Bounds on the lowest ²Σu⁺ and ⁴Σu⁺ levels of three electrons on charges 3/2, 1 and 3/2 (line, R = 2.5 bohr)

Three electrons move in the continuum around fixed point charges: X(1), X(2) and X(3) lie on a line in that order, with spacing R, where R = 2.5. In atomic units Ĥ = h₁ + h₂ + h₃ + 1/r₁₂ + 1/r₁₃ + 1/r₂₃, with h = −∇²/2 − (3/2)/r_X(1) − 1/r_X(2) − (3/2)/r_X(3). Energies omit the Coulomb energy among the centres, 2·(3/2)/2.5 + (9/4)/5 = 1.65. The point group is D∞h, of whose rotations about the z axis only multiples of 45° are used to sort the states. In each of the sectors ²Σu⁺ (transforming like z) and ⁴Σu⁺, the levels are E₀ ≤ E₁ ≤ …, with each multiplet counted once. Enclose E₀.

Bounds are rounded outwards (lower ones and ρ down, upper ones up). Percentage gaps come from the printed numbers.

The simplest bound unites the centres. With the hydrogen-like g_A = −∇²/2 − 4/r_A, h = (3/8)g_X(1) + (1/4)g_X(2) + (3/8)g_X(3), so dropping the repulsion and filling each g's shells gives at least −18 for doublets (1s² 2s) and −12 for quartets (1s 2s 2p). The states of h below −0.51 are counted by the eigenvalues above 1 of its Birman–Schwinger kernel. Expanding that in 1155 Sturmians, with a bound on the rest, shows that eigenvalue number 18 is at most 0.96, so there are only 17: 4×σg + 3×σu + 3×πu + πg + δg. Gaussian orbitals |i⟩ approximate those, and 3×σg + πg + 2×σu + δg + 2×πu more, marked °, allow for correlation. Bounds on their residuals prove h ≥ Σ eᵢ|i⟩⟨i| − 0.51(1 − P), where P projects on all 30. These are the main ones used below, with their radius about the centre of charge, their mean inverse distance from each kind of centre (which shows where they sit) and their e:

orbital | √⟨r²⟩ | ⟨1/r_X(1)⟩ | ⟨1/r_X(2)⟩ | e
1σg | 2.31 | 0.73 | 0.61 | −1.9057
1σu | 2.62 | 0.86 | 0.42 | −1.8306
2σg | 2.02 | 0.57 | 0.97 | −1.4732
1πu | 2.77 | 0.34 | 0.45 | −0.9982
3σg | 3.8 | 0.30 | 0.37 | −0.8138
1πg | 3.5 | 0.35 | 0.33 | −0.8072
2σu | 3.6 | 0.40 | 0.43 | −0.7675
4σg | 4.9 | 0.29 | 0.33 | −0.6383
1δg | 4.1 | 0.25 | 0.29 | −0.6298
5σg° | 3.6 | 0.41 | 0.69 | −0.4230

Without repulsion a configuration has its bare energy, the sum of its e. Bazley's projection restores part of the repulsion: by Cauchy–Schwarz, 1/r₁₂ is at least the operator that is (Q r₁₂ Q)⁻¹ on a set Q of orbital pairs and 0 elsewhere. One use of it is to split Ĥ into pairs, as half the sum of hᵢ + hⱼ + 2/rᵢⱼ. Each term is then above −3.278 (³Σu⁺) as a triplet and −3.280 (¹Σg⁺) as a singlet. That gives (3/4)(−3.278 − 3.280) ≥ −4.919 for doublets, which have on average 3/2 pairs of each kind, and (3/2)(−3.278) ≥ −4.917 for quartets, whose three pairs are all triplets. With the three projected repulsions kept together, a state with an electron outside P is only known to lie above the other two electrons' bound plus that electron's −0.51. That is a ceiling on the bounds, at −3.507 − 0.51 = −4.017 for doublets and −3.500 − 0.51 = −4.010 for quartets. With all pairs in Q, the sectors with the lowest bounds are:

sector | lowest configuration | bare | configurations | E₀ ≥
²Σu⁺ | (1σg)² 1σu | −1.9057 − 1.9057 − 1.8306 = −5.6420 | 630 | −4.503
²Σg⁺ | 1σg (1σu)² | −1.9057 − 1.8306 − 1.8306 = −5.5669 | 676 | −4.411
²Πu | (1σg)² 1πu | −1.9057 − 1.9057 − 0.9982 = −4.8096 | 915 | ceiling
²Πg | 1σg 1σu 1πu | −1.9057 − 1.8306 − 0.9982 = −4.7345 | 828 | ceiling
²Δg | (1σg)² 1δg | −1.9057 − 1.9057 − 0.6298 = −4.4412 | 577 | ceiling
⁴Σu⁺ | 1σg 1σu 2σg | −1.9057 − 1.8306 − 1.4732 = −5.2095 | 265 | −4.256
⁴Πg | 1σg 1σu 1πu | −1.9057 − 1.8306 − 0.9982 = −4.7345 | 395 | ceiling
⁴Πu | 1σg 1σu 1πg | −1.9057 − 1.8306 − 0.8072 = −4.5435 | 410 | ceiling
⁴Σg⁺ | 1σg 1σu 2σu | −1.9057 − 1.8306 − 0.7675 = −4.5038 | 261 | ceiling
⁴Δu | 1σg 1σu 1δg | −1.9057 − 1.8306 − 0.6298 = −4.3661 | 235 | ceiling

The next bare energies in ²Σu⁺ are 1σg 1σu 2σg at −5.2095, 1σu (2σg)² at −4.7770 and (1σg)² 2σu at −4.5789. The next bare energies in ⁴Σu⁺ are 1σg 1σu 3σg at −4.5501, 1σg 1σu 4σg at −4.3746 and 1σg 1σu 5σg° at −4.1593. With Q limited to pairs of the lowest orbitals (8.4 s in all), the ceiling and the first two levels' bounds are:

orbitals | ²Σu⁺ ceiling | E₀ ≥ | E₁ ≥ | ⁴Σu⁺ ceiling | E₀ ≥ | E₁ ≥
2 | −4.025 | −4.983 | −4.778 | −4.020 | −4.983 | −4.324
3 | −4.021 | −4.550 | −4.317 | −4.013 | −4.317 | −4.314
5 | −4.021 | −4.548 | −4.317 | −4.013 | −4.317 | −4.314
8 | −4.020 | −4.542 | −4.277 | −4.013 | −4.313 | −4.141
11 | −4.019 | −4.532 | −4.103 | −4.011 | −4.281 | ceiling
17 | −4.019 | −4.531 | −4.101 | −4.011 | −4.280 | ceiling
23 | −4.018 | −4.521 | −4.084 | −4.010 | −4.268 | ceiling
30 | −4.017 | −4.503 | −4.052 | −4.010 | −4.256 | ceiling

For a normalized ψ of K symmetrized correlated Gaussians, λ = ⟨Ĥ⟩ is an upper bound and r = (Ĥ − λ)ψ is the residual. If λ < ρ ≤ E₁, then (Ĥ − E₀)(Ĥ − ρ) ≥ 0, which gives Temple's E₀ ≥ λ − ‖r‖²/(ρ − λ). Even with half its kinetic energy, h is certified to stay above −3.6. So with T the electrons' kinetic energy and any s > 0, Ĥ + c ≥ (T + s)/2 for c = 10.8 + s/2. Dividing the product by Ĥ + c discounts the residual's short wavelengths, and gives the weighted bound E₀ ≥ λ − μ(ρ + c)/(ρ − λ) for a certified μ ≥ 2⟨r|(T + s)⁻¹|r⟩. Both norms are rounded up far enough to cover the rounding of λ.

²Σu⁺ has ρ = −4.052, s = 2 and c = 11.8:

K | λ | ‖r‖² | μ | Temple's bound | weighted bound | seconds
4 | −4.366 | 3.12 | 0.174 | −14.31 | −8.660 | 0.1
8 | −4.430 | 2.26 | 0.0769 | −10.41 | −6.007 | 0.3
16 | −4.460 | 1.49 | 0.0288 | −8.12 | −5.007 | 0.6
32 | −4.472 | 0.977 | 0.00908 | −6.80 | −4.640 | 2.0
64 | −4.4754 | 0.542 | 0.00241 | −5.76 | −4.5196 | 7.7
128 | −4.47632 | 0.266 | 0.000506 | −5.104 | −4.48556 | 31
256 | −4.47650 | 0.120 | 9.93×10⁻⁵ | −4.760 | −4.47832 | 120

In the last row ρ − λ = 0.42450, so the weighted bound subtracts 9.93×10⁻⁵·7.748/0.42450 ≤ 0.00182.

⁴Σu⁺ has ρ = −4.01, s = 2 and c = 11.8:

K | λ | ‖r‖² | μ | Temple's bound | weighted bound | seconds
4 | −4.200 | 2.24 | 0.0679 | −16.0 | −6.984 | 0.1
8 | −4.227 | 1.62 | 0.0277 | −11.70 | −5.222 | 0.3
16 | −4.240 | 1.17 | 0.0102 | −9.33 | −4.586 | 0.8
32 | −4.2443 | 0.613 | 0.00274 | −6.87 | −4.3354 | 2.3
64 | −4.2454 | 0.315 | 0.000578 | −5.59 | −4.2646 | 9.2
128 | −4.24564 | 0.158 | 0.000117 | −4.917 | −4.24951 | 34
256 | −4.245680 | 0.0750 | 2.18×10⁻⁵ | −4.564 | −4.246401 | 130

In the last row ρ − λ = 0.235680, so the weighted bound subtracts 2.18×10⁻⁵·7.79/0.235680 ≤ 0.000721.

Here are the lower bounds together. In brackets is each one's gap to the best upper bound, relative to the ionization energy (the ion's ground energy, from a separate trial function, less this level's upper bound: −3.505 + 4.476 = 0.971 for ²Σu⁺) and the mean electron repulsion (0.936 for ⁴Σu⁺).

method | ²Σu⁺ | ⁴Σu⁺
united centres | −18 (1393%) | −12 (828%)
bare | −5.6420 (120%) | −5.2095 (103%)
pairs | −4.919 (46%) | −4.917 (72%)
Bazley, 30 orbitals | −4.503 (2.7%) | −4.256 (1.1%)
Temple | −4.760 (29%) | −4.564 (34%)
weighted | −4.47832 (0.19%) | −4.246401 (0.077%)
E₀ ∈ | [−4.47832, −4.47650] | [−4.246401, −4.245680]

⁴Σu⁺ − ²Σu⁺ is in [0.230099, 0.232640], and the first row whose bound on ⁴Σu⁺ proves that order is "Bazley, 30 orbitals". Adding 1.65 for the centres puts ²Σu⁺ below −2.826, at least 0.076 below separated centres with one 1s electron on a charge 3/2, one 1s electron on another charge 3/2 and one 1s electron on a charge 1 (−9/8 − 9/8 − 1/2 = −2.75), which is not the only way to break up. Adding 1.65 for the centres puts ⁴Σu⁺ above −2.597, at least 0.153 above separated centres with one 1s electron on a charge 3/2, one 1s electron on another charge 3/2 and one 1s electron on a charge 1. The lowest doublet is ²Σu⁺, as the same methods give ²Σg⁺ ≥ −4.411 and at least −4.017 in every other sector. The lowest quartet is ⁴Σu⁺, as the same methods give at least −4.010 in every other sector. The last trial functions have these means, which are not bounds (Σ runs over the electrons or their pairs, and equivalent centres are averaged):

state | kinetic energy | r₁₂ | Σ1/rᵢⱼ | Σ1/r_X(1) | Σ1/r_X(2)
²Σu⁺ | 2.609 | 3.72 | 1.051 | 2.153 | 1.676
⁴Σu⁺ | 3.092 | 3.76 | 0.936 | 2.120 | 1.913